Casimir inequalities for the spin-(3/2, 3/2, ½) Heisenberg chain of edge-sharing pentagons

Each cell n ∈ ℤ has spins aₙ, bₙ and cₙ of lengths 3/2, 3/2 and ½ (ħ = 1), and

H = Σₙ [4 aₙ·bₙ₊₁ − bₙ·cₙ − cₙ·aₙ₊₁ + 6 aₙ·bₙ].

Bound the ground-state energy per cell, e, in exact rationals by adding angular momenta.

Bounds and percentage ranges are rounded outwards (lower ends down, upper ends up), but a fraction's decimal after ≈ is rounded to the nearest. The gap and percentages come from the printed bounds.

Averaged over n, let x = ⟨aₙ·bₙ₊₁⟩, y = ⟨bₙ·cₙ + cₙ·aₙ₊₁⟩/2 and z = ⟨aₙ·bₙ⟩, so that e = 4x − 2y + 6z. A block here is two groups of spins, with one coupling inside each and one between them. The pairs in a group of total length A add up to [A(A + 1) − Σs(s + 1)]/2, and groups of lengths A ≥ B have a scalar product in [−B(A + 1), AB]. A block's lowest level, averaged over its images under the lattice's symmetries, is a linear inequality on the means, and a linear program combines these.

Single bonds give x ≥ −15/4, y ≤ 3/4 and z ≥ −15/4, so e ≥ −15 − 3/2 − 45/2 = −39.

Blocks of three spins:
- a₁·(b₁ + b₂) ≥ −3/2×(3 + 1), so x + z ≥ −6 (the last optimum had −15/2).
Then e = 4(x + z) − 2y + 2z ≥ −24 − 3/2 − 15/2 = −33. An optimal point is x = −9/4, y = 3/4, z = −15/4. Such blocks of four, five or six gain nothing in x, y and z alone.

Bring in the uncoupled p = ⟨aₙ·cₙ + cₙ·bₙ₊₁⟩/2, which must cancel in the end:
- With a₁ + c₁ of length 1 or 2, (a₁ + c₁)·(b₁ + b₂) + 2 a₁·c₁ is at least −4 − 5/2 = −13/2 or −8 + 3/2 = −13/2, so x + y + z + 3p ≥ −13/2.
- With a₁ + b₁ of length 0, 1, 2 or 3, −2 c₁·(a₁ + b₁) + a₁·b₁ is at least 0 − 15/4 = −15/4, −1 − 11/4 = −15/4, −2 − 3/4 = −11/4 or −3 + 9/4 = −3/4, so −2y + z − 2p ≥ −15/4.
Then e = (x + y + z + 3p) + 3(x + z) + (3/2)(−2y + z − 2p) + (1/2)z ≥ −13/2 − 18 − 45/8 − 15/8 = −32. An optimal point is x = −9/4, y = 1/4, z = −15/4, p = −1/4.

Bring in the uncoupled q = ⟨aₙ·aₙ₊₁ + bₙ·bₙ₊₁⟩/2, which must cancel in the end:
- With b₁ + b₂ of length 0, 1, 2 or 3, 2 a₁·(b₁ + b₂) + b₁·b₂ is at least 0 − 15/4 = −15/4, −5 − 11/4 = −31/4, −9 − 3/4 = −39/4 or −12 + 9/4 = −39/4, so 2x + 2z + q ≥ −39/4.
- With a₁ + c₁ of length 1 or 2, −4 a₂·(a₁ + c₁) + 3 a₁·c₁ is at least −6 − 15/4 = −39/4 or −12 + 9/4 = −39/4, so −4y + 3p − 4q ≥ −39/4.
Then e = (12/7)(x + z) + (8/7)(2x + 2z + q) + (3/7)(−2y + z − 2p) + (2/7)(−4y + 3p − 4q) + (11/7)z ≥ −72/7 − 78/7 − 45/28 − 39/14 − 165/28 = −222/7 ≈ −31.7143. An optimal point is x = −9/4, y = 3/28, z = −15/4, p = −3/28, q = 9/4.

All two-group blocks of up to six among nine consecutive spins (ordered a₁, b₁, c₁, a₂, …), with 16 unknowns, give e ≥ −2628/83 ≈ −31.6627 from 9 inequalities, a separate certificate that is not printed. The uncoupled p and q were picked with hindsight, by trying subsets of the means in this program's certificate.

From above, take products of blocks in which two groups at full length are coupled to their least total spin. The projection theorem gives the moments, and a bond between blocks has their product. Periods of 1, 2 and 3 cells were searched.
- Single spins, repeated every cell: point a₁, c₁ up and b₁ down. Then x = −9/4, y = (−3/4 + 3/4)/2 = 0 and z = −9/4, so e ≤ −45/2 = −22.5.
- Pairs: nothing lower was found.
- Up to five spins, repeated every three cells: couple b₂ + c₂ + b₃ (spin 7/2) with a₂ to total spin 2, pointing down, so that, for example, ⟨a₂·c₂⟩ = −27/28, ⟨a₂·b₂⟩ = −81/28, ⟨cᶻ₂⟩ = −3/7, ⟨bᶻ₂⟩ = −9/7 and ⟨aᶻ₂⟩ = 1; likewise a₃ + c₃ + a₄ with b₄, pointing up; point c₁ down. Then x = (−81/49 − 2×81/28)/3 = −243/98, y = (1/2 + 2×3/4 − 2×27/49 − 1/2)/6 = 13/196 and z = (−2×81/28 − 81/49)/3 = −243/98, so e ≤ −349/14 ≈ −24.9286.

Numerically, locally translation-invariant density matrices on 7 spins certify e ≥ −29.434 (1 s for the best cluster tried), and a matrix-product state of bond dimension 32 certifies e ≤ −28.691 (2 s). The gap between the rational bounds −2628/83 (from all two-group blocks) and −349/14 is 6.73, about 23% of |e| ≈ 28.691. By the numerical bounds, the rational lower bound's own error is 33 to 45% of that gap.

The matrix-product state has x = −2.4969, y = 0.0969, z = −3.0850, p = −0.0541 and q = 1.7735 (uncertified). Its excess over −222/7 is the sum of each inequality's slack times its multiplier:

inequality | slack | multiplier | product
x + z ≥ −6 | 0.4181 | 12/7 | 0.7167
2x + 2z + q ≥ −39/4 | 0.3597 | 8/7 | 0.4111
−2y + z − 2p ≥ −15/4 | 0.5794 | 3/7 | 0.2483
−4y + 3p − 4q ≥ −39/4 | 2.1061 | 2/7 | 0.6017
z ≥ −15/4 | 0.6650 | 11/7 | 1.0450

These products, from the rounded means, add up to 3.0228.

With coupling J on the z bonds, e = 4x − 2y + Jz. Leaving out the uncoupled pairs, the inequalities above give:

J | optimal x, y, z | e ≥
0 to 4 | −15/4, 3/4, −9/4 | −33/2 − (9/4)J
4 to 16 | −9/4, 3/4, −15/4 | −21/2 − (15/4)J